Nine impenetrable particles of unequal masses

Point particles of masses 2, 2, 2, 3, 4, 4, 2, 2 and 3 keep that order in a hard box of length 1. H = −Σ(1/mᵢ)∂ᵢ², and ψ vanishes at every contact, so this is a billiard in a 9-simplex. Bound its ground energy E, in units of π².

Bounds are rounded outwards (lower ones down, upper ones up). Percentages come from the printed bounds.

Equal masses m are free fermions with E = 285/m, and adding mass lowers E, so 285/4 ≤ E ≤ 285/2.

Let s₀, …, s₉ be the gaps. Their product φ is positive, and its local energy Hφ/φ, whose minimum is a lower bound (Barta), is 1/(s₀s₁) + 1/(s₁s₂) + 1/(s₂s₃) + 2/(3s₃s₄) + 1/(2s₄s₅) + 1/(2s₅s₆) + 1/(s₆s₇) + 1/(s₇s₈) + 2/(3s₈s₉). Apply AM–GM with the weights (8, 5, 6, 5, 5, 4, 7, 6, 7)/53. The resulting monomial is least at s = (8, 13, 11, 11, 10, 9, 11, 13, 13, 7)/106, so π²E ≥ 8×53³/(7⁷·8⁸·9⁹·10¹⁵·11³³·12¹²·13³⁹·14⁷·15⁵·16¹²·20⁵·21⁷)^(1/53), or E ≥ 69.79.

Dropping the kinetic energy of every (k + 1)-th particle turns it into a wall that may stand anywhere. A block between walls costs e/length², and by Hölder the blocks together cost at least (Σ∛e)³. Unequal blocks are triangles and tetrahedra, certified by finite elements. Their e and all cube roots are rounded down.

k | frozen particles | blocks' masses and e | cost
1 | 1, 3, 5, 7, 9 | (2) 1/2; (3) 1/3; (4) 1/4; (2) 1/2 | (0.793 + 0.693 + 0.629 + 0.793)³ ≥ 24.59
1 | 2, 4, 6, 8 | (2) 1/2; (2) 1/2; (4) 1/4; (2) 1/2; (3) 1/3 | (0.793 + 0.793 + 0.629 + 0.793 + 0.693)³ ≥ 50.69
2 | 1, 4, 7 | (2, 2) 5/2; (4, 4) 5/4; (2, 3) 2.062 | (1.357 + 1.077 + 1.272)³ ≥ 50.89
2 | 2, 5, 8 | (2) 1/2; (2, 3) 2.062; (4, 2) 1.821; (3) 1/3 | (0.793 + 1.272 + 1.221 + 0.693)³ ≥ 62.99
2 | 3, 6, 9 | (2, 2) 5/2; (3, 4) 1.450; (2, 2) 5/2 | (1.357 + 1.131 + 1.357)³ ≥ 56.84
3 | 1, 5, 9 | (2, 2, 3) 6.125; (4, 2, 2) 5.629 | (1.829 + 1.778)³ ≥ 46.92
3 | 2, 6 | (2) 1/2; (2, 3, 4) 4.953; (2, 2, 3) 6.125 | (0.793 + 1.704 + 1.829)³ ≥ 80.95
3 | 3, 7 | (2, 2) 5/2; (3, 4, 4) 3.888; (2, 3) 2.062 | (1.357 + 1.572 + 1.272)³ ≥ 74.14
3 | 4, 8 | (2, 2, 2) 7; (4, 4, 2) 4.581; (3) 1/3 | (1.912 + 1.660 + 0.693)³ ≥ 77.58

Each particle moves in k of its k + 1 rows, so E ≥ 24.59 + 50.69 ≥ 75.28, E ≥ (50.89 + 62.99 + 56.84)/2 ≥ 85.36 and E ≥ (46.92 + 80.95 + 74.14 + 77.58)/3 ≥ 93.19. From above, try Πsᵃ, with a power a for each gap.

gap | adjacent Σ1/m | a | Σ(1/m)/(2a − 1) | mean s
s₀ | 1/2 | 5/4 | 1/3 | 3.5/37.5 = 0.093
s₁ | 1/2 + 1/2 = 1 | 3/2 | 1/2 | 4/37.5 = 0.107
s₂ | 1/2 + 1/2 = 1 | 3/2 | 1/2 | 4/37.5 = 0.107
s₃ | 1/2 + 1/3 = 5/6 | 3/2 | 5/12 | 4/37.5 = 0.107
s₄ | 1/3 + 1/4 = 7/12 | 5/4 | 7/18 | 3.5/37.5 = 0.093
s₅ | 1/4 + 1/4 = 1/2 | 5/4 | 1/3 | 3.5/37.5 = 0.093
s₆ | 1/4 + 1/2 = 3/4 | 3/2 | 3/8 | 4/37.5 = 0.107
s₇ | 1/2 + 1/2 = 1 | 3/2 | 1/2 | 4/37.5 = 0.107
s₈ | 1/2 + 1/3 = 5/6 | 3/2 | 5/12 | 4/37.5 = 0.107
s₉ | 1/3 | 1 | 1/3 | 3/37.5 = 0.080

With Σ(2a + 1) = 37.5 and the fourth column's sum, Dirichlet's integral gives π²E ≤ 36.5×35.5×(295/72)/4. A polynomial factor improves on it:

degree | terms | E ≤ | excess over 93.19 | time
0 | 1 | 134.5 | 44% | 9 ms
1 | 10 | 133.9 | 44% | 10 ms
2 | 55 | 123.3 | 32% | 20 ms
3 | 220 | 121.2 | 30% | 0.1 s

So 93.19 ≤ E ≤ 121.2, where the lower bound is that of k = 3. The last trial state has the mean gaps (0.089, 0.112, 0.113, 0.106, 0.094, 0.090, 0.102, 0.111, 0.105, 0.078).